21 spin-polarized electrons on Haldane's sphere at 2l = 45 with V₃ repulsion

N = 21 spin-polarized electrons share the 46 orbitals of one Landau level on a sphere, a finite shell with l = 45/2. That is one flux quantum above the value 2l = (7/3) N − 5 of Jain's ν = 3/7 state. With n_m the number of pairs of angular momentum 2l − m (m odd), and Haldane's pseudopotentials V_m as coefficients,
H = n₃.
Bound the ground-state energy E.

Bounds are rounded outwards (lower ones down, upper ones up). Gaps come from the printed numbers.

The 23 numbers n_m ≥ 0 sum to 210. Spread evenly over the pair states they give 17.25, the mean energy of all 6.9×10¹² states. The occupations 1111000000000000011111111111111000000000000111 of the L_z orbitals give E ≤ 10.82. An unrestricted determinant (0.6 s) gives E ≤ 10.32. Gaps to the best upper bound are given as shares of the 6.93 gained below that mean.

Minimizing ⟨H⟩ over mean n_m, under conditions that every state obeys, bounds E from below. The rank-k density multipole has the square G_k = 21 + 2 Σ R_k(m) n_m ≥ 0, where the 6j symbol in R_k(m) = 46(−1)^m{45/2 45/2 45−m; 45/2 45/2 k} makes it a polynomial in x = (45 − m)(46 − m)/1057.5 − 1: R₁ = x, R₂ = (2115 x² + 2 x − 705)/1408.
The G_k with k ≤ 45 leave the bound at the trivial 0. So does the full linear program (0.5 s), which leaves a gap of 149%.

For cubic O, O†O + OO† has no three-body part, so it constrains the n_m too. Its positivity for O = a†a†a† (T1: 63 blocks up to 8×8, 0.3 s) gives 1.26 (gap 131%). Adding O = a†a†a (T2: 67 blocks up to 23×23, 0.7 s) gives 5.22 (gap 74%). In all, 5.22 ≤ E ≤ 10.32, with the lower bound from the run with T2, whose own certificate isn't printed.

The mean n_m for m ≤ 19 at each optimum, and the structure factor from all the unrounded n_m (uncertified):
m | x | spread evenly | linear program | + T1, T2 | best trial
1 | 0.87 | 18.06 | 18.19 | 15.58 | 17.73
3 | 0.71 | 17.25 | 0 | 5.23 | 10.32
5 | 0.55 | 16.43 | 26.15 | 25.80 | 14.74
7 | 0.40 | 15.62 | 10.43 | 13.13 | 15.43
9 | 0.26 | 14.81 | 25.96 | 22.94 | 17.92
11 | 0.13 | 14.00 | 22.78 | 16.94 | 17.90
13 | −0.001 | 13.19 | 13.93 | 9.40 | 15.31
15 | −0.12 | 12.38 | 11.55 | 11.63 | 13.72
17 | −0.23 | 11.57 | 9.47 | 11.83 | 12.41
19 | −0.34 | 10.75 | 0 | 7.70 | 10.19
G_k/21 for k = 1, …, 12, linear program: 0.05, 0, 0, 0.47, 3.00, 0, 0, 0.91, 0, 0, 0, 0.83.
+ T1, T2: 0.01, 0.05, 0.16, 0.36, 1.78, 0.82, 0.57, 0.43, 0.32, 0.28, 0.36, 0.50.
Best trial: 0.05, 0.15, 0.24, 1.43, 0.89, 0.43, 0.40, 0.42, 0.44, 0.47, 0.52, 0.58.

Adding ⟨H⟩ ≤ 10.32 and extremizing each quantity proves that every ground state has 11.01 ≤ ⟨n₁⟩ ≤ 21.45, 1.24 ≤ ⟨G₄⟩ ≤ 57.47 and G₁ ≤ 32.4. As L(L + 1) = 528.75 G₁, its angular momentum is L ≤ 259/2, out of a possible 525/2.